Proving the ground-state spin of a seven-site cluster with 12 bonds as a site energy varies

The seven sites have one orbital each, and the 12 bonds are 1–2–…–7, 1–4, 1–6, 2–5, 2–6, 3–5 and 3–6. The Hamiltonian is H = −Σ tᵢⱼhᵢⱼ + U Σ nᵢ↑nᵢ↓, where hᵢⱼ = Σσ (c†ᵢσ cⱼσ + h.c.) hops along a bond. The hopping tᵢⱼ is −1.5 on 3–6 and 5–6, and −1 on the other bonds, with U = 8.

Let H(λ) be this Hamiltonian with the energy of site 4 lowered by λ. E(S) is the finite model's lowest energy with six electrons and total spin S. Which spin is lowest at each point of 1.5 ≤ λ ≤ 5?

Lower bounds are rounded down, intervals where the spin is proved are rounded inwards, and those that contain a crossing outwards. Percentages come from the printed intervals.

Values on a grid prove nothing in between, but each E is a minimum of functions linear in λ, and so is concave. It therefore lies above the chord through any two lower bounds, between their points, and below the straight line ⟨H(λ)⟩ of any one trial state, whose slope is that state's occupation of the shifted sites, with a minus sign. The lower bounds below come from verified Cholesky factorizations (the numbers of multiplets are 490 for S = 0 and 588 for S = 1; 0.9 s in all), and the lines from the lowest state at each point, rounded upwards.

λ | E(0) ≥ | line above E(0) | E(1) ≥ | line above E(1) | other spins ≥
1.5 | −6.5644 | −5.0462 − 1.012λ | −6.5894 | −5.1101 − 0.9861λ | −6.2579
2.5 | −7.5854 | −5.0101 − 1.03λ | −7.5895 | −5.0557 − 1.0135λ | −7.2585
3 | −8.1029 | −4.9822 − 1.0402λ | −8.0996 | −5.0186 − 1.0269λ | −7.7697
4 | −9.1555 | −4.8883 − 1.0667λ | −9.1419 | −4.904 − 1.0594λ | −8.8135
5 | −10.2418 | −4.6939 − 1.1095λ | −10.2244 | −4.6745 − 1.1099λ | −9.8955

The lines above E(0) from λ = 4 and 5 meet at λ ≈ 4.54206, at a height of −9.7333. The nearest rival chord, under E(1), is at −9.7287 there and clears both ends too, so S = 0 on that whole interval. Between λ = 2.5 and 3, the chord under E(0) minus the line −5.0557 − 1.0135λ above E(1) goes from 0.00405 to −0.0067, which gives S = 1 from 2.5 up to 2.68. Between λ = 3 and 2.5, the chord under E(1) minus the line −4.9822 − 1.0402λ above E(0) goes from 0.0032 to −0.0068, which gives S = 0 from 3 down to 2.84. The points were chosen one at a time, each near the middle of a long stretch that was still open. Using every interval's chords and the lines from its two ends, they decide this much:

point added | proved | share of the range left open
1.5 and 5 | S = 1 on (1.5, 1.88); S = 0 on (4.77, 5) | 83%
4 | S = 1 on (1.5, 1.99); S = 0 on (3.72, 5) | 49%
3 | S = 1 on (1.5, 2.12); S = 0 on (2.91, 5) | 23%
2.5 | S = 1 on (1.5, 2.68); S = 0 on (2.84, 5) | 4.6%

The triplet and the singlet cross somewhere in 2.68 ≤ λ ≤ 2.84. At λ = 3 their lines' slopes are −1.0269 and −1.0402, so raising λ favours the singlet.